Temple's bound with a proved gap for a 12-site piece of the triangular lattice in the Hubbard model

The sites, with one orbital each, lie on a triangular grid:

         1
   2   3   4   5
 6   7   8       9
          10  11
        12

The 17 nearest-neighbour bonds are 2–3–4–5, 6–7–8, 10–11, 1–3, 1–4, 2–6, 2–7, 3–7, 3–8, 4–8, 5–9, 8–10, 9–11 and 10–12. The Hamiltonian is H = −t Σ hᵢⱼ + U Σ nᵢ↑nᵢ↓, where hᵢⱼ = Σσ (c†ᵢσ cⱼσ + h.c.) hops along a bond. Here t = −1 and U = 2, so energies are in units of |t|.

With five electrons and total spin 1/2, this finite lattice model has 8,580 multiplets, with energies E₀ ≤ E₁ ≤ …. We bound E₀ from both sides, using only products of the Hamiltonian with vectors.

Bounds are rounded outwards: lower ones (including Temple's ρ) down, and upper ones (the mean energies) up. Differences and percentages come from the printed numbers.

Temple's inequality says that a state with mean energy m and variance σ² gives E₀ ≥ m − σ²/(ρ − m), provided that m < ρ ≤ E₁. It follows from ⟨(H − E₀)(H − ρ)⟩ ≥ 0. A Ritz value for E₁ is an upper bound, so it can't serve as ρ. But the repulsion is positive, so no level Eⱼ falls as U grows, and at U = 0 all are known. The one-electron levels are −2.3048, −1.8972, −1.4471, −1.3995, −0.8922, −0.5406, 0.1096, 0.1685, 1.1718, 1.5877, 1.9487 and 3.4951. Listing their occupations from the lowest up, the free doublets begin:

level | occupations | energy
E₀ | 221 | −9.8511
E₁ | 2201 | −9.8035
E₂ | 212 | −9.4010
E₃–E₄ | 2111 | −9.3534
E₅ | 2102 | −9.3058
E₆ | 22001 | −9.2962
E₇ | 122 | −8.9934
E₈–E₉ | 1211 | −8.9458
E₁₀ | 220001 | −8.9446
E₁₁ | 2021 | −8.9033
E₁₂ | 1202 | −8.8982
E₁₃ | 2012 | −8.8557
E₁₄–E₁₅ | 21101 | −8.8461
E₁₆–E₁₇ | 21011 | −8.7985
E₁₈–E₁₉ | 1121 | −8.4957

The free E₁ gives ρ = −9.804, but at U = 2 the best trial state has m = −8.9906048, which is above it. So start from E₁₈ ≥ −8.496 and raise U in steps, with the start and the steps planned from the numerical low spectrum up to the final U. Eⱼ ≥ x means that at most j levels lie below x, so finding i of them in a window under x leaves at most j − i below the window, there and at all larger U. Residuals verify each value to 10⁻⁴ (0.3 s in all, without the planning).

U | known | eigenvalues found below that | conclusion
0.55 | E₁₈ ≥ −8.496 | −8.5046, −8.5224, −8.5457, −8.5524, −8.5669, −8.5818, −8.6022, −8.6155, −8.6206, −8.6687, −8.6909 | E₇ ≥ −8.691
1.15 | E₇ ≥ −8.691 | −8.7134, −8.7410 | E₅ ≥ −8.742
1.45 | E₅ ≥ −8.742 | −8.7556, −8.7972, −8.8336 | E₂ ≥ −8.834
2 | E₂ ≥ −8.834 | −8.9268 | E₁ ≥ −8.927

So ρ = −8.927 is valid at U = 2, whereas such a chain from E₁₃ or E₁₆ is estimated to end near −9.05. The trial states are Lanczos vectors grown from the free ground doublet, which has Σ⟨nᵢ↑nᵢ↓⟩ = 0.0077 + 0.0398 + 0.2114 + 0.0535 + 0.0261 + 0.0219 + 0.0571 + 0.1078 + 0.0223 + 0.0389 + 0.0199 + 0.0015 = 0.6079, and so m ≈ −9.8511 + 2×0.6079. The tridiagonal matrix begins with −8.64, −2.56, −1.21, 1.13, 2.52 on its diagonal and 1.25, 3.22, 4.28, 5.00 beside it. Lehmann's bound is Temple's for the vector of the same Krylov space that makes it highest. Widths are shares of the 0.356 that m gains in all.

Lanczos steps | m ≥ E₀ | σ² | ρ − m | Temple | width | Lehmann | width
0 | −8.635 | 1.57 | −0.292 | no bound | – | no bound | –
1 | −8.883 | 0.392 | −0.044 | no bound | – | no bound | –
2 | −8.9463 | 0.183 | 0.0193 | −18.5 | 2684% | −16.8 | 2206%
3 | −8.9715 | 0.0865 | 0.0445 | −10.92 | 547% | −10.23 | 354%
4 | −8.982 | 0.0323 | 0.055 | −9.57 | 165% | −9.36 | 106%
6 | −8.9884 | 0.00609 | 0.0614 | −9.088 | 28% | −9.046 | 16%
8 | −8.989 | 0.00175 | 0.062 | −9.018 | 8.1% | −9.004 | 4.2%
10 | −8.9902 | 0.000743 | 0.0632 | −9.002 | 3.3% | −8.9948 | 1.3%
12 | −8.9904 | 0.000377 | 0.0634 | −8.9964 | 1.7% | −8.9924 | 0.56%
15 | −8.99055 | 0.000151 | 0.06355 | −8.9930 | 0.69% | −8.99122 | 0.19%
20 | −8.9906048 | 0.000015 | 0.0636048 | −8.99085 | 0.069% | −8.990685 | 0.023%

Taking E₀ ≈ −8.9906048, after six steps the upper bound is off by 0.0022 and Temple's by 0.097. The inequality allows the admixed states to sit at ρ, 0.0636 above E₀, while their typical excitation energy σ²/(m − E₀) is 0.00609/0.0022 ≈ 2.8. Temple's last bound is −8.99085, and Lehmann's best gives −8.990685 ≤ E₀ ≤ −8.9906048. This doublet is nondegenerate, with the next at least 0.0636048 higher.